# Anderson's bound from overlapping clusters, with boundary terms: one Si–C σ bond and two Si–H σ bonds of silylacetylene with its C2–Si bond stretched to 2.40 Å

Silylacetylene (C₂H₄Si, SMILES C#C[SiH3], with its heavy atoms numbered from the left), with its C2–Si bond stretched from 1.85 to 2.40 Å. Bond lengths in Å: Si–H5, Si–H6 1.47. We keep 6 electrons in 6 atom-centred combinations of RHF/def2-SVP orbitals, and freeze the other 24. They are 1 = sp(Si→H5), 2 = s(H5), 3 = sp(Si→H6), 4 = s(H6), 5 = sp(C2→Si), 6 = sp(Si→C2). Only the Coulomb integrals (pp|qq) and the larger exchange integrals (pq|pq) are kept, and the mean field of the others is included in h. Off-diagonal elements of h that are smaller than 30 millihartree are dropped.

H = Σ h_pq E_pq + ½ Σ (pq|rs) (E_pq E_rs − δ_qr E_ps), where E_pq = a†_p↑ a_q↑ + a†_p↓ a_q↓. It is defined by these rounded integrals, in units of 10 millihartree, with h_pq = h_qp and (pq|rs) = (qp|rs) = (rs|pq). Any others are zero.
h11 = −190, h22 = −187, h33 = −190, h44 = −187, h55 = −184, h66 = −187, h12 = −28, h13 = −6, h14 = −4, h15 = −3, h16 = −4, h23 = −4, h34 = −28, h35 = −3, h36 = −4, h56 = −17
(11|11) = 47, (11|22) = 40, (11|33) = 38, (11|44) = 28, (11|55) = 24, (11|66) = 37, (22|22) = 78, (22|33) = 28, (22|44) = 22, (22|55) = 19, (22|66) = 28, (33|33) = 47, (33|44) = 40, (33|55) = 24, (33|66) = 37, (44|44) = 78, (44|55) = 19, (44|66) = 28, (55|55) = 70, (55|66) = 32, (66|66) = 43
(13|13) = 4, (16|16) = 4, (36|36) = 4

Proved bounds are rounded outwards, and the gaps between them come from the printed numbers. Means, estimates and other approximate numbers below are rounded one at a time, so a list of them can miss its exact total in the last digit, and one that shows as zero may just be small. The bounds and gains that are used to compare choices come from unrounded coefficients, so a proof with rounded ones can differ from them. Choices that are combined are tuned again together, so their gains do not simply add.

The aim is to bound the lowest energy E of 6 electrons from below. If H is a sum of terms H_c on small clusters, and each has the lowest level e_c, then every H_c − e_c is a sum of squares, and E ≥ Σ e_c. Let z1 = E_11 − 1 be the excess of electrons in orbital 1, S1 its spin, T12 = E_12 + E_21 a hop and P12 = (E_12² + E_21²)/2 a pair hop, and so on.

## A trial state

For an upper bound use a Gutzwiller state ψ. Start from the determinant with these molecular orbitals, given as unnormalized combinations of orbitals 1 to 6:
two electrons in each of (37, 50, 2, −2, 0, 1), (2, −2, 37, 50, 0, 1) and (1, −2, 1, −2, 50, 23)
Expand it in occupations of the original orbitals, and multiply each term by g_p for every doubly occupied p, with g = (1, 0.65, 1, 0.65, 0.55, 1).
Summing exactly over its determinants gives ⟨z⟩ ≈ (−0.07, 0.07, −0.07, 0.07, 0.33, −0.34) and E ≤ −808.31.

## Making H short-ranged

Choose a few clusters so that every hop and exchange integral lies in one, preferring those whose couplings are strong and share an orbital: A = {1, 2, 3}, B = {1, 3, 4}, C = {1, 5, 6} and D = {3, 5, 6}. We allow at most four clusters of three orbitals, and stop sooner if an extra one would add little in that respect.
In terms of the z, H has the constant −687, the linear terms −3.5 z1 − 11 z2 − 3.5 z3 − 11 z4 − 31 z5 − 7.5 z6, and the repulsion ½ Σ J_pq z_p z_q, with J_pq = (pp|qq) − ½ (pq|pq) for p ≠ q and J_pp = (pp|pp). An exchange integral also contributes (pq|pq)(P_pq − 2 S_p·S_q). The repulsion reaches beyond the clusters, so split it into a part that fits inside them and a long-ranged part W(z) that is a sum of squares when the charges add up to zero. The more is kept inside, the less is lost with W. Tuned numerically for clusters that share each term equally, and rounded, the part inside is
1.7 z1² + 28 z2² + 1.7 z3² + 28 z4² + 27 z5² + 4.5 z6² + 7.3 z1 z2 − 7.5 z1 z3 − 4.7 z1 z4 − 5.7 z1 z5 − 3.7 z1 z6 − 4.7 z2 z3 + 7.3 z3 z4 − 5.7 z3 z5 − 3.7 z3 z6 + 7 z5 z6
Exact elimination shows that the rest, W, is nonnegative for charges that add up to zero. So W(z − m) ≥ 0 for m = (−0.1, 0.1, −0.1, 0.1, 0.3, −0.3), which is near ⟨z⟩ and has the same sum as z. Dropping that square leaves W(z) − W(z − m), which has at most a constant and terms that are linear in z. Since Σ z = 0, we can also take a tuned chemical potential μ = −8.2 from every linear term and put it in the constant, which matters because the number of electrons in a cluster is not fixed. Then
H ≥ −687.003 − 0.17 z1 − 7.64 z2 − 0.17 z3 − 7.64 z4 − 27.64 z5 − 4.14 z6 + 1.7 z1² + 28 z2² + 1.7 z3² + 28 z4² + 27 z5² + 4.5 z6² + 7.3 z1 z2 − 7.5 z1 z3 − 4.7 z1 z4 − 5.7 z1 z5 − 3.7 z1 z6 − 4.7 z2 z3 + 7.3 z3 z4 − 5.7 z3 z5 − 3.7 z3 z6 + 7 z5 z6 − 28 T12 − 6 T13 − 8 S1·S3 + 4 P13 − 4 T14 − 3 T15 − 4 T16 − 8 S1·S6 + 4 P16 − 4 T23 − 28 T34 − 3 T35 − 4 T36 − 8 S3·S6 + 4 P36 − 17 T56

## Equal shares

Divide each term about equally among the clusters that contain it:
HA = −0.1 z1 − 7.64 z2 − 0.1 z3 + 0.6 z1² + 28 z2² + 0.6 z3² + 7.3 z1 z2 − 28 T12 − 3.8 z1 z3 − 3 T13 − 4 S1·S3 + 2 P13 − 4.7 z2 z3 − 4 T23
HB = −0.1 z1 − 0.1 z3 − 7.64 z4 + 0.6 z1² + 0.6 z3² + 28 z4² − 3.7 z1 z3 − 3 T13 − 4 S1·S3 + 2 P13 − 4.7 z1 z4 − 4 T14 + 7.3 z3 z4 − 28 T34
HC = 0.03 z1 − 13.8 z5 − 2.1 z6 + 0.5 z1² + 13.5 z5² + 2.3 z6² − 5.7 z1 z5 − 3 T15 − 3.7 z1 z6 − 4 T16 − 8 S1·S6 + 4 P16 + 3.5 z5 z6 − 8.5 T56
HD = 0.03 z3 − 13.84 z5 − 2.04 z6 + 0.5 z3² + 13.5 z5² + 2.2 z6² − 5.7 z3 z5 − 3 T35 − 3.7 z3 z6 − 4 T36 − 8 S3·S6 + 4 P36 + 3.5 z5 z6 − 8.5 T56

| cluster | lowest level, rounded down, with its three best numbers of electrons |
| --- | --- |
| A | −47.34 with 2 (singlet); −47.39 with 3 (doublet); −46.31 with 4 (singlet) |
| B | −47.33 with 2 (singlet); −47.39 with 3 (doublet); −46.32 with 4 (singlet) |
| C | −15.22 with 2 (singlet); −15.08 with 3 (doublet); −15.06 with 4 (singlet) |
| D | −15.29 with 2 (singlet); −15.16 with 3 (doublet); −15.15 with 4 (singlet) |

So E ≥ −687.003 − 47.39 − 47.39 − 15.22 − 15.29 = −812.293.

## Where the clusters disagree

The bound can be low because we dropped a square, or because the separate ground states of the clusters fail to fit together into one state of all the electrons. To fit, they must at least agree about the orbitals that they share. We compare seven types of operator on those orbitals: charges, squared charges, products of charges, hops, spin couplings, pair hops and hops times charges, by which we mean (z_p + z_q) T_pq. Here are the means in those ground states, for up to three operators of each type, on which they differ most.

| operator | in each cluster | in ψ |
| --- | --- | --- |
| z1 | −0.10 in A, 0.02 in B, −0.88 in C | −0.07 |
| z3 | 0.02 in A, −0.10 in B, −0.87 in D | −0.07 |
| z1² | 0.42 in A, 0.02 in B, 0.88 in C | 0.40 |
| z3² | 0.02 in A, 0.42 in B, 0.88 in D | 0.40 |

Adding x times an operator to one cluster and taking it from another leaves the sum unchanged. To first order it raises the bound by x times the difference of the means, so it should be added where its mean is larger. But that holds only until another level of a cluster becomes its lowest, which can be almost at once, as tuning μ tends to leave two levels nearly tied. So the means are only a guide. Even operators that aren't in H can be moved.

Here is the bound when some types of operator may be moved in the best way, with μ and the split of the repulsion tuned again each time (computed, not proved). With exactly equal shares it is about −811.97, and all the types together would give about −811.15. To find which of them matter, add them one at a time, best first. Stop at four, or once all the rest would gain less than 1 millihartree or 8% of the remaining gap to the upper bound. Besides rounding, two things can make a proof fall short of these bounds: its tuning favours small coefficients, and leaves W a safety margin.

Alone: charges, −811.75; squared charges, −811.90; products of charges, −811.97; hops, −811.97; spin couplings, −811.97; pair hops, −811.97; hops times charges, −811.97. Take the charges.

Adding next: squared charges, −811.15; products of charges, −811.75; hops, −811.75; spin couplings, −811.75; pair hops, −811.75; hops times charges, −811.75. Take the squared charges.

## A second bound

Tuned again for that choice, and rounded, the part inside is
−4.6 z1² + 20.7 z2² − 4.6 z3² + 20.7 z4² + 30.6 z5² + 8.1 z6² − 6.3 z1 z2 − 7.2 z1 z3 − 4.6 z1 z4 − 5.2 z1 z5 − 3.2 z1 z6 − 4.6 z2 z3 − 6.3 z3 z4 − 5.2 z3 z5 − 3.2 z3 z6 + 14.3 z5 z6
Exact elimination shows that the new W is also nonnegative for charges that add up to zero. With the same m, and μ = 2.1,
H ≥ −687.011 − 10.35 z1 − 17.83 z2 − 10.35 z3 − 17.83 z4 − 37.81 z5 − 14.37 z6 − 4.6 z1² + 20.7 z2² − 4.6 z3² + 20.7 z4² + 30.6 z5² + 8.1 z6² − 6.3 z1 z2 − 7.2 z1 z3 − 4.6 z1 z4 − 5.2 z1 z5 − 3.2 z1 z6 − 4.6 z2 z3 − 6.3 z3 z4 − 5.2 z3 z5 − 3.2 z3 z6 + 14.3 z5 z6 − 28 T12 − 6 T13 − 8 S1·S3 + 4 P13 − 4 T14 − 3 T15 − 4 T16 − 8 S1·S6 + 4 P16 − 4 T23 − 28 T34 − 3 T35 − 4 T36 − 8 S3·S6 + 4 P36 − 17 T56

Letting the charges and squared charges move, and rounding, gives
HA = −10.4 z1 − 17.83 z2 − 0.5 z3 − 5.3 z1² + 20.7 z2² − 6.3 z1 z2 − 28 T12 − 3.6 z1 z3 − 3 T13 − 4 S1·S3 + 2 P13 − 4.6 z2 z3 − 4 T23
HB = −0.5 z1 − 10.4 z3 − 17.83 z4 − 5.3 z3² + 20.7 z4² − 3.6 z1 z3 − 3 T13 − 4 S1·S3 + 2 P13 − 4.6 z1 z4 − 4 T14 − 6.3 z3 z4 − 28 T34
HC = 0.55 z1 − 18.9 z5 − 7.2 z6 + 0.7 z1² + 15.3 z5² + 4 z6² − 5.2 z1 z5 − 3 T15 − 3.2 z1 z6 − 4 T16 − 8 S1·S6 + 4 P16 + 7.2 z5 z6 − 8.5 T56
HD = 0.55 z3 − 18.91 z5 − 7.17 z6 + 0.7 z3² + 15.3 z5² + 4.1 z6² − 5.2 z3 z5 − 3 T35 − 3.2 z3 z6 − 4 T36 − 8 S3·S6 + 4 P36 + 7.1 z5 z6 − 8.5 T56

| cluster | lowest level, rounded down, with its three best numbers of electrons |
| --- | --- |
| A | −47.21 with 2 (singlet); −47.19 with 3 (doublet); −47.17 with 4 (singlet) |
| B | −47.21 with 2 (singlet); −47.19 with 3 (doublet); −47.17 with 4 (singlet) |
| C | −14.99 with 3 (doublet); −15.01 with 4 (singlet); −15.02 with 5 (doublet) |
| D | −14.92 with 3 (doublet); −14.93 with 4 (singlet); −14.97 with 5 (doublet) |

So E ≥ −687.011 − 47.21 − 47.21 − 15.02 − 14.97 = −811.421.

The lower bound is at most 3.12 below the upper bound. Evaluating each nonnegative part in ψ shows where that slack lies.

| part | slack |
| --- | --- |
| the dropped square W(z − m) | 0.26 |
| cluster A, above its lowest level | 0.47 |
| cluster B, above its lowest level | 0.47 |
| cluster C, above its lowest level | 0.94 |
| cluster D, above its lowest level | 0.96 |
| rounding of the total and of the rows above | 0.02 |

## Result

So, rounding outwards, −811.43 ≤ E ≤ −808.31 is proved for this Hamiltonian. The window is 3.12 wide (about 31 millihartree). Diagonalizing in floating point gives E ≈ −808.56, which isn't part of the proof.

# The same method for 5 electrons in 6 orbitals of the radical [BeH][C]=N

The radical CH₂BeN (SMILES [BeH][C]=N). It lies in the xy plane. Bond lengths in Å: Be–C 1.64; C–N 1.22. We keep 5 electrons in 6 atom-centred combinations of ROHF/cc-pVDZ orbitals of the doublet, and freeze the other 14. They are 1 = sp(Be→C), 2 = sp(C→Be), 3 = p(C), 4 = sp(N), 5 = p(Be), 6 = pz(Be). Only the Coulomb integrals (pp|qq) and the larger exchange integrals (pq|pq) are kept, and the mean field of the others is included in h. Off-diagonal elements of h that are smaller than 30 millihartree are dropped.

H = Σ h_pq E_pq + ½ Σ (pq|rs) (E_pq E_rs − δ_qr E_ps), where E_pq = a†_p↑ a_q↑ + a†_p↓ a_q↓. It is defined by these rounded integrals, in units of 10 millihartree, with h_pq = h_qp and (pq|rs) = (qp|rs) = (rs|pq). Any others are zero.
h11 = −132, h22 = −229, h33 = −200, h44 = −202, h55 = −112, h66 = −111, h12 = −36, h24 = 4, h34 = −15, h35 = −11
(11|11) = 42, (11|22) = 41, (11|33) = 33, (11|44) = 21, (11|55) = 35, (11|66) = 35, (22|22) = 84, (22|33) = 59, (22|44) = 31, (22|55) = 31, (22|66) = 30, (33|33) = 57, (33|44) = 35, (33|55) = 26, (33|66) = 25, (44|44) = 72, (44|55) = 17, (44|66) = 17, (55|55) = 37, (55|66) = 33, (66|66) = 37
(15|15) = 6, (16|16) = 5, (23|23) = 8

The aim is to bound the lowest energy E of 5 electrons from below.

## A trial state

For an upper bound use a Gutzwiller state ψ. Start from the determinant with these molecular orbitals, given as unnormalized combinations of orbitals 1 to 6:
two electrons in each of (32, 50, 2, −1, 1, 0) and (1, 0, 19, 50, 4, 0)
one up electron in (−2, −2, 50, −22, 33, 0)
Expand it in occupations of the original orbitals, and multiply each term by g_p for every doubly occupied p, with g = (0.85, 0.9, 0.85, 0.65, 0.75, 1).
Summing exactly over its determinants gives ⟨z⟩ ≈ (−0.39, 0.39, −0.06, 0.75, −0.69, −1.00) and E ≤ −671.53.

## Making H short-ranged

Choose a few clusters so that every hop and exchange integral lies in one, preferring those whose couplings are strong and share an orbital: A = {1, 2, 3, 5}, B = {1, 2, 4, 6} and C = {2, 3, 4, 5}. We allow at most three clusters of four orbitals, and stop sooner if an extra one would add little in that respect.
In terms of the z, H has the constant −526.5, the linear terms 48.5 z1 + z2 + 2.5 z3 − 45 z4 + 45.5 z5 + 45 z6, and the repulsion ½ Σ J_pq z_p z_q, with J_pq = (pp|qq) − ½ (pq|pq) for p ≠ q and J_pp = (pp|pp). An exchange integral also contributes (pq|pq)(P_pq − 2 S_p·S_q). The repulsion reaches beyond the clusters, so split it into a part that fits inside them and a long-ranged part W(z) that is a sum of squares when the charges add up to zero. Tuned numerically for clusters that share each term equally, and rounded, the part inside is
5 z1² + 12.9 z2² + 10.5 z3² + 9.3 z4² + 2.3 z5² − 0.5 z6² − 2.8 z1 z2 − 0.2 z1 z3 − 17.8 z1 z4 + 10.6 z1 z5 + 12.4 z1 z6 + 10.8 z2 z3 − 18.1 z2 z4 + 4.7 z2 z5 + 6.6 z2 z6 − 8.4 z3 z4 + 2.2 z3 z5 − 12.3 z4 z5 − 16.6 z4 z6
Exact elimination shows that the rest, W, is nonnegative for charges that add up to zero. So W(z − m) ≥ 0 for m = (−0.4, 0.4, −0.1, 0.8, −0.7, −1), which is near ⟨z⟩ and has the same sum as z. Dropping that square leaves W(z) − W(z − m), which has at most a constant and terms that are linear in z. Since Σ z = −1, we can also take a tuned chemical potential μ = −9 from every linear term and put it in the constant, which matters because the number of electrons in a cluster is not fixed. Then
H ≥ −542.584 + 54.86 z1 + 8.81 z2 + 5.36 z3 − 47.61 z4 + 21.84 z5 + 18.6 z6 + 5 z1² + 12.9 z2² + 10.5 z3² + 9.3 z4² + 2.3 z5² − 0.5 z6² − 2.8 z1 z2 − 0.2 z1 z3 − 17.8 z1 z4 + 10.6 z1 z5 + 12.4 z1 z6 + 10.8 z2 z3 − 18.1 z2 z4 + 4.7 z2 z5 + 6.6 z2 z6 − 8.4 z3 z4 + 2.2 z3 z5 − 12.3 z4 z5 − 16.6 z4 z6 − 36 T12 − 12 S1·S5 + 6 P15 − 10 S1·S6 + 5 P16 − 16 S2·S3 + 8 P23 + 4 T24 − 15 T34 − 11 T35

## Equal shares

Divide each term about equally among the clusters that contain it:
HA = 27.4 z1 + 2.9 z2 + 2.7 z3 + 10.9 z5 + 2.5 z1² + 4.3 z2² + 5.3 z3² + 1.1 z5² − 1.4 z1 z2 − 18 T12 − 0.2 z1 z3 + 10.6 z1 z5 − 12 S1·S5 + 6 P15 + 5.4 z2 z3 − 8 S2·S3 + 4 P23 + 2.4 z2 z5 + 1.1 z3 z5 − 5.5 T35
HB = 27.46 z1 + 2.9 z2 − 23.8 z4 + 18.6 z6 + 2.5 z1² + 4.3 z2² + 4.7 z4² − 0.5 z6² − 1.4 z1 z2 − 18 T12 − 17.8 z1 z4 + 12.4 z1 z6 − 10 S1·S6 + 5 P16 − 9.1 z2 z4 + 2 T24 + 6.6 z2 z6 − 16.6 z4 z6
HC = 3.01 z2 + 2.66 z3 − 23.81 z4 + 10.94 z5 + 4.3 z2² + 5.2 z3² + 4.6 z4² + 1.2 z5² + 5.4 z2 z3 − 8 S2·S3 + 4 P23 − 9 z2 z4 + 2 T24 + 2.3 z2 z5 − 8.4 z3 z4 − 15 T34 + 1.1 z3 z5 − 5.5 T35 − 12.3 z4 z5

| cluster | lowest level, rounded down, with its three best numbers of electrons |
| --- | --- |
| A | −43.88 with 2 (singlet); −48.28 with 3 (doublet); −48.27 with 4 (singlet) |
| B | −55.19 with 3 (doublet); −55.13 with 4 (singlet); −55.27 with 6 (singlet) |
| C | −34.87 with 3 (doublet); −34.9 with 5 (doublet); −34.81 with 6 (singlet) |

So E ≥ −542.584 − 48.28 − 55.27 − 34.9 = −681.034.

## Where the clusters disagree

The bound can be low because we dropped a square, or because the separate ground states of the clusters fail to fit together into one state of all the electrons. Here are the means in those ground states, for up to three operators of each type, on which they differ most.

| operator | in each cluster | in ψ |
| --- | --- | --- |
| z2 | 0.39 in A, 0.47 in B, 0.19 in C | 0.39 |
| z3 | −0.26 in A, −0.04 in C | −0.06 |
| z5 | −0.73 in A, 0.04 in C | −0.69 |
| z2² | 0.55 in A, 0.58 in B, 0.19 in C | 0.53 |
| z4² | 1.00 in B, 0.83 in C | 0.76 |
| z5² | 0.74 in A, 0.38 in C | 0.70 |
| T23 | 0.00 in A, 0.29 in C | 0.04 |
| S2·S3 | 0.02 in A, 0.07 in C | 0.00 |
| z2 z4 | 0.47 in B, 0.13 in C | 0.29 |
| (z2 + z4) T24 | −0.02 in B, −0.25 in C | −0.05 |
| z2 z5 | −0.26 in A, −0.07 in C | −0.27 |
| T25 | 0.00 in A, 0.66 in C | 0.02 |
| S2·S5 | −0.01 in A, −0.10 in C | 0.00 |
| P25 | −0.06 in A, −0.01 in C | 0.00 |
| (z2 + z5) T25 | 0.00 in A, 0.28 in C | 0.00 |
| z3 z5 | 0.00 in A, −0.27 in C | −0.14 |
| T35 | 0.86 in A, 1.61 in C | 0.95 |
| S3·S5 | 0.00 in A, −0.32 in C | −0.04 |
| P35 | 0.00 in A, 0.26 in C | 0.03 |
| (z3 + z5) T35 | −0.87 in A, −0.01 in C | −0.66 |

Here is the bound when some types of operator may be moved in the best way, with μ and the split of the repulsion tuned again each time (computed, not proved). With exactly equal shares it is about −680.80, and all the types together would give about −672.44.

Alone: charges, −675.91; squared charges, −678.16; products of charges, −678.25; hops, −679.42; spin couplings, −680.38; pair hops, −680.54; hops times charges, −679.53. Take the charges.

Adding next: squared charges, −674.75; products of charges, −675.39; hops, −675.44; spin couplings, −674.84; pair hops, −675.64; hops times charges, −675.87. Take the squared charges.

Adding next: products of charges, −673.88; hops, −673.43; spin couplings, −673.92; pair hops, −674.54; hops times charges, −674.43. Take the hops.

Adding next: products of charges, −672.93; spin couplings, −672.96; pair hops, −673.41; hops times charges, −673.41. Take the products of charges.

## A second bound

Tuned again for that choice, and rounded, the part inside is
4.3 z1² + 13.1 z2² + 19.4 z3² + 30.2 z4² + 1.5 z5² + 2.1 z6² − 4.5 z1 z2 + 7.3 z1 z3 − 1.4 z1 z4 − 1.6 z1 z5 + 17.1 z2 z3 − 3.6 z2 z4 − 14.8 z2 z5 − 14.7 z2 z6 + 20.2 z3 z4 − 5.8 z4 z5 − 4.8 z4 z6
Exact elimination shows that the new W is also nonnegative for charges that add up to zero. With the same m, and μ = −10.4,
H ≥ −535.797 + 23.07 z1 − 36.55 z2 − 15.4 z3 − 59.68 z4 + 19.62 z5 + 19.32 z6 + 4.3 z1² + 13.1 z2² + 19.4 z3² + 30.2 z4² + 1.5 z5² + 2.1 z6² − 4.5 z1 z2 + 7.3 z1 z3 − 1.4 z1 z4 − 1.6 z1 z5 + 17.1 z2 z3 − 3.6 z2 z4 − 14.8 z2 z5 − 14.7 z2 z6 + 20.2 z3 z4 − 5.8 z4 z5 − 4.8 z4 z6 − 36 T12 − 12 S1·S5 + 6 P15 − 10 S1·S6 + 5 P16 − 16 S2·S3 + 8 P23 + 4 T24 − 15 T34 − 11 T35

Letting the charges, squared charges, hops and products of charges move, and rounding, gives
HA = 18.7 z1 − 23.9 z2 − 2.8 z3 + 5.8 z5 + 0.4 z1² + 8.3 z2² + 0.3 z3² + 1.3 z5² − 12.7 z1 z2 − 34.1 T12 + 7.3 z1 z3 − 1.6 z1 z5 − 12 S1·S5 + 6 P15 + 14.4 z2 z3 − 0.6 T23 − 8 S2·S3 + 4 P23 − 12.5 z2 z5 − 0.4 T25 − 0.4 z3 z5
HB = 4.37 z1 − 12.2 z2 − 4.8 z4 + 19.32 z6 + 3.9 z1² + 5.5 z2² + 0.1 z4² + 2.1 z6² + 8.2 z1 z2 − 1.9 T12 − 1.4 z1 z4 − 10 S1·S6 + 5 P16 − 1.8 z2 z4 + 0.9 T24 − 14.7 z2 z6 − 4.8 z4 z6
HC = −0.45 z2 − 12.6 z3 − 54.88 z4 + 13.82 z5 − 0.7 z2² + 19.1 z3² + 30.1 z4² + 0.2 z5² + 2.7 z2 z3 + 0.6 T23 − 8 S2·S3 + 4 P23 − 1.8 z2 z4 + 3.1 T24 − 2.3 z2 z5 + 0.4 T25 + 20.2 z3 z4 − 15 T34 + 0.4 z3 z5 − 11 T35 − 5.8 z4 z5

| cluster | lowest level, rounded down, with its three best numbers of electrons |
| --- | --- |
| A | −68.25 with 2 (singlet); −68.23 with 3 (doublet); −68.26 with 4 (singlet) |
| B | −21.02 with 2 (singlet); −20.98 with 3 (doublet); −20.95 with 5 (doublet) |
| C | −48.14 with 3 (doublet); −48.14 with 4 (triplet); −48.17 with 6 (singlet) |

So E ≥ −535.797 − 68.26 − 21.02 − 48.17 = −673.247.

The lower bound is at most 1.72 below the upper bound.

| part | slack |
| --- | --- |
| the dropped square W(z − m) | 0.07 |
| cluster A, above its lowest level | 0.68 |
| cluster B, above its lowest level | 0.14 |
| cluster C, above its lowest level | 0.82 |
| rounding of the total and of the rows above | 0.01 |

## Result

So, rounding outwards, −673.25 ≤ E ≤ −671.53 is proved for this Hamiltonian. The window is 1.72 wide (about 17 millihartree). Diagonalizing in floating point gives E ≈ −672.29, which isn't part of the proof.

# The same method for 7 electrons in 6 orbitals of H₃C···F···CH₂OH with F 1.74 Å from C2 and 1.74 Å from C6

The reacting complex H₃C···F···CH₂OH, with F 1.74 Å from C2 and 1.74 Å from C6, in a straight line. Bond lengths in Å: C2–H4 1.08. We keep 7 electrons in 6 atom-centred combinations of ROHF/cc-pVDZ orbitals of the doublet, and freeze the other 28. They are 1 = p(F→C6), 2 = sp(C6→F), 3 = sp(O), 4 = sp(C2→H4), 5 = s(H4), 6 = sp(C2). Only the Coulomb integrals (pp|qq) and the larger exchange integrals (pq|pq) are kept, and the mean field of the others is included in h. Off-diagonal elements of h that are smaller than 30 millihartree are dropped.

H = Σ h_pq E_pq + ½ Σ (pq|rs) (E_pq E_rs − δ_qr E_ps), where E_pq = a†_p↑ a_q↑ + a†_p↓ a_q↓. It is defined by these rounded integrals, in units of 10 millihartree, with h_pq = h_qp and (pq|rs) = (qp|rs) = (rs|pq). Any others are zero.
h11 = −259, h22 = −190, h33 = −252, h44 = −221, h55 = −179, h66 = −212, h12 = −19, h14 = 3, h16 = 18, h23 = 8, h45 = −40, h46 = −4
(11|11) = 98, (11|22) = 39, (11|33) = 19, (11|44) = 29, (11|55) = 22, (11|66) = 36, (22|22) = 66, (22|33) = 32, (22|44) = 16, (22|55) = 14, (22|66) = 18, (33|33) = 90, (33|44) = 12, (33|55) = 11, (33|66) = 13, (44|44) = 80, (44|55) = 50, (44|66) = 58, (55|55) = 80, (55|66) = 36, (66|66) = 61
(46|46) = 6

The aim is to bound the lowest energy E of 7 electrons from below.

## A trial state

For an upper bound use a Gutzwiller state ψ. Start from the determinant with these molecular orbitals, given as unnormalized combinations of orbitals 1 to 6:
two electrons in each of (20, 11, 0, 0, 1, −11), (1, −2, 20, 0, 0, −1) and (0, 1, 0, 19, 20, 1)
one up electron in (2, 17, 3, 0, −1, 20)
Expand it in occupations of the original orbitals, and multiply each term by g_p for every doubly occupied p, with g = (0.85, 0.5, 1, 1, 0.7, 0.45).
Summing exactly over its determinants gives ⟨z⟩ ≈ (0.37, −0.23, 0.99, 0.10, −0.10, −0.12) and E ≤ −1091.83.

## Making H short-ranged

Choose a few clusters so that every hop and exchange integral lies in one, preferring those whose couplings are strong and share an orbital: A = {1, 2, 3}, B = {1, 2, 6}, C = {1, 4, 6} and D = {4, 5, 6}. We allow at most four clusters of three orbitals, and stop sooner if an extra one would add little in that respect.
In terms of the z, H has the constant −911, the linear terms −65 z1 − 38 z2 − 120 z3 − 19 z4 − 6 z5 − 23.5 z6, and the repulsion ½ Σ J_pq z_p z_q, with J_pq = (pp|qq) − ½ (pq|pq) for p ≠ q and J_pp = (pp|pp). An exchange integral also contributes (pq|pq)(P_pq − 2 S_p·S_q). The repulsion reaches beyond the clusters, so split it into a part that fits inside them and a long-ranged part W(z) that is a sum of squares when the charges add up to zero. Tuned numerically for clusters that share each term equally, and rounded, the part inside is
25.8 z1² + 14.4 z2² + 13.6 z3² + 2.2 z4² + 7.4 z5² + 9.1 z6² + 0.3 z1 z2 − 5.5 z1 z3 + 4.3 z1 z4 − 2.6 z1 z6 − 3.7 z2 z3 − 10.1 z2 z6 − 20.2 z4 z5 + 9.9 z4 z6 − 5.1 z5 z6
Exact elimination shows that the rest, W, is nonnegative for charges that add up to zero. So W(z − m) ≥ 0 for m = (0.3, −0.2, 1, 0.1, −0.1, −0.1), which is near ⟨z⟩ and has the same sum as z. Dropping that square leaves W(z) − W(z − m), which has at most a constant and terms that are linear in z. Since Σ z = 1, we can also take a tuned chemical potential μ = −2.7 from every linear term and put it in the constant, which matters because the number of electrons in a cluster is not fixed. Then
H ≥ −944.241 − 35.21 z1 + 1.96 z2 − 55.49 z3 − 4.06 z4 + 7.89 z5 − 5.72 z6 + 25.8 z1² + 14.4 z2² + 13.6 z3² + 2.2 z4² + 7.4 z5² + 9.1 z6² + 0.3 z1 z2 − 5.5 z1 z3 + 4.3 z1 z4 − 2.6 z1 z6 − 3.7 z2 z3 − 10.1 z2 z6 − 20.2 z4 z5 + 9.9 z4 z6 − 5.1 z5 z6 − 19 T12 + 3 T14 + 18 T16 + 8 T23 − 40 T45 − 4 T46 − 12 S4·S6 + 6 P46

## Equal shares

Divide each term about equally among the clusters that contain it:
HA = −11.7 z1 + z2 − 55.49 z3 + 8.6 z1² + 7.2 z2² + 13.6 z3² + 0.1 z1 z2 − 9.5 T12 − 5.5 z1 z3 − 3.7 z2 z3 + 8 T23
HB = −11.7 z1 + 0.96 z2 − 1.9 z6 + 8.6 z1² + 7.2 z2² + 3 z6² + 0.2 z1 z2 − 9.5 T12 − 1.3 z1 z6 + 9 T16 − 10.1 z2 z6
HC = −11.81 z1 − 2 z4 − 1.9 z6 + 8.6 z1² + 1.1 z4² + 3 z6² + 4.3 z1 z4 + 3 T14 − 1.3 z1 z6 + 9 T16 + 5 z4 z6 − 2 T46 − 6 S4·S6 + 3 P46
HD = −2.06 z4 + 7.89 z5 − 1.92 z6 + 1.1 z4² + 7.4 z5² + 3.1 z6² − 20.2 z4 z5 − 40 T45 + 4.9 z4 z6 − 2 T46 − 6 S4·S6 + 3 P46 − 5.1 z5 z6

| cluster | lowest level, rounded down, with its three best numbers of electrons |
| --- | --- |
| A | −58.7 with 4 (singlet); −56.31 with 5 (doublet); −45.89 with 6 (singlet) |
| B | −19.78 with 2 (singlet); −19.78 with 3 (doublet); −19.78 with 4 (singlet) |
| C | −12.45 with 2 (singlet); −15.81 with 3 (doublet); −15.82 with 4 (singlet) |
| D | −63.84 with 2 (singlet); −67.52 with 3 (doublet); −65.89 with 4 (singlet) |

So E ≥ −944.241 − 58.7 − 19.78 − 15.82 − 67.52 = −1106.061.

## Where the clusters disagree

The bound can be low because we dropped a square, or because the separate ground states of the clusters fail to fit together into one state of all the electrons. Here are the means in those ground states, for up to three operators of each type, on which they differ most.

| operator | in each cluster | in ψ |
| --- | --- | --- |
| z2 | −0.35 in A, −0.67 in B | −0.23 |
| z4 | 0.73 in C, 0.08 in D | 0.10 |
| z6 | −0.72 in B, −0.14 in C, 0.00 in D | −0.12 |
| z2² | 0.46 in A, 0.69 in B | 0.32 |
| z4² | 0.99 in C, 0.42 in D | 0.42 |
| z6² | 0.74 in B, 0.51 in C, 0.00 in D | 0.21 |
| T12 | 1.75 in A, 1.34 in B | 1.34 |
| S1·S2 | −0.39 in A, −0.19 in B | −0.28 |
| P12 | 0.26 in A, 0.15 in B | 0.16 |
| (z1 + z2) T12 | 0.03 in A, −0.21 in B | 0.06 |
| z1 z6 | −0.45 in B, −0.25 in C | −0.17 |
| T16 | −1.24 in B, −1.55 in C | −1.07 |
| S1·S6 | −0.16 in B, −0.36 in C | −0.22 |
| P16 | 0.13 in B, 0.25 in C | 0.11 |
| (z1 + z6) T16 | 0.23 in B, 0.01 in C | −0.11 |
| z4 z6 | −0.41 in C, 0.00 in D | −0.01 |
| P46 | −0.41 in C, 0.00 in D | 0.00 |
| (z4 + z6) T46 | 0.14 in C, 0.02 in D | 0.00 |

Here is the bound when some types of operator may be moved in the best way, with μ and the split of the repulsion tuned again each time (computed, not proved). With exactly equal shares it is about −1105.94, and all the types together would give about −1096.22.

Alone: charges, −1103.55; squared charges, −1103.75; products of charges, −1102.77; hops, −1103.16; spin couplings, −1104.45; pair hops, −1104.83; hops times charges, −1105.45. Take the products of charges.

Adding next: charges, −1101.21; squared charges, −1101.38; hops, −1101.73; spin couplings, −1100.47; pair hops, −1102.31; hops times charges, −1102.38. Take the spin couplings.

Adding next: charges, −1098.28; squared charges, −1099.08; hops, −1099.48; pair hops, −1099.65; hops times charges, −1099.27. Take the charges.

Adding next: squared charges, −1096.61; hops, −1097.53; pair hops, −1098.19; hops times charges, −1097.65. Take the squared charges.

## A second bound

Tuned again for that choice, and rounded, the part inside is
25.6 z1² + 18.7 z2² + 35.8 z3² + 37 z4² + 38.1 z5² + 24.3 z6² + 1.5 z1 z2 − 10.7 z1 z3 + 4.8 z1 z4 + 6.5 z1 z6 + 10.4 z2 z3 − 2.4 z2 z6 + 45.3 z4 z5 + 47.5 z4 z6 + 30.6 z5 z6
Exact elimination shows that the new W is also nonnegative for charges that add up to zero. With the same m, and μ = −5.5,
H ≥ −929.11 − 25.99 z1 − 7.21 z2 − 92.71 z3 + 1.94 z4 + 13.85 z5 − 1.26 z6 + 25.6 z1² + 18.7 z2² + 35.8 z3² + 37 z4² + 38.1 z5² + 24.3 z6² + 1.5 z1 z2 − 10.7 z1 z3 + 4.8 z1 z4 + 6.5 z1 z6 + 10.4 z2 z3 − 2.4 z2 z6 + 45.3 z4 z5 + 47.5 z4 z6 + 30.6 z5 z6 − 19 T12 + 3 T14 + 18 T16 + 8 T23 − 40 T45 − 4 T46 − 12 S4·S6 + 6 P46

Letting the products of charges, spin couplings, charges and squared charges move, and rounding, gives
HA = 7 z1 − 1.3 z2 − 92.71 z3 + 3.2 z1² + 15.5 z2² + 35.8 z3² − 9.2 z1 z2 − 9.5 T12 − 14.4 S1·S2 − 10.7 z1 z3 + 10.4 z2 z3 + 8 T23
HB = −22.2 z1 − 5.91 z2 − 5.5 z6 + 12.9 z1² + 3.2 z2² + 6.2 z6² + 10.7 z1 z2 − 9.5 T12 + 14.4 S1·S2 + 8 z1 z6 + 9 T16 + 8.2 S1·S6 − 2.4 z2 z6
HC = −10.79 z1 − 3.9 z4 + 5.6 z6 + 9.5 z1² + 2 z4² + 16.7 z6² + 4.8 z1 z4 + 3 T14 − 1.5 z1 z6 + 9 T16 − 8.2 S1·S6 − 3.2 z4 z6 − 2 T46 + 1.8 S4·S6 + 3 P46
HD = 5.84 z4 + 13.85 z5 − 1.36 z6 + 35 z4² + 38.1 z5² + 1.4 z6² + 45.3 z4 z5 − 40 T45 + 50.7 z4 z6 − 2 T46 − 13.8 S4·S6 + 3 P46 + 30.6 z5 z6

| cluster | lowest level, rounded down, with its three best numbers of electrons |
| --- | --- |
| A | −61.41 with 3 (doublet); −61.39 with 4 (singlet); −61.36 with 5 (doublet) |
| B | −25.26 with 2 (singlet); −30.73 with 3 (doublet); −30.76 with 4 (singlet) |
| C | −5.84 with 2 (singlet); −7.46 with 3 (doublet); −7.45 with 4 (singlet) |
| D | −68.08 with 2 (singlet); −68.03 with 3 (doublet); −67.97 with 4 (singlet) |

So E ≥ −929.11 − 61.41 − 30.76 − 7.46 − 68.08 = −1096.82.

The lower bound is at most 4.99 below the upper bound.

| part | slack |
| --- | --- |
| the dropped square W(z − m) | 0.17 |
| cluster A, above its lowest level | 0.24 |
| cluster B, above its lowest level | 0.42 |
| cluster C, above its lowest level | 3.34 |
| cluster D, above its lowest level | 0.81 |
| rounding of the total and of the rows above | 0.01 |

## Result

So −1096.82 ≤ E ≤ −1091.83 is proved for this Hamiltonian. The window is 4.99 wide (about 50 millihartree). Diagonalizing in floating point gives E ≈ −1092.34, which isn't part of the proof.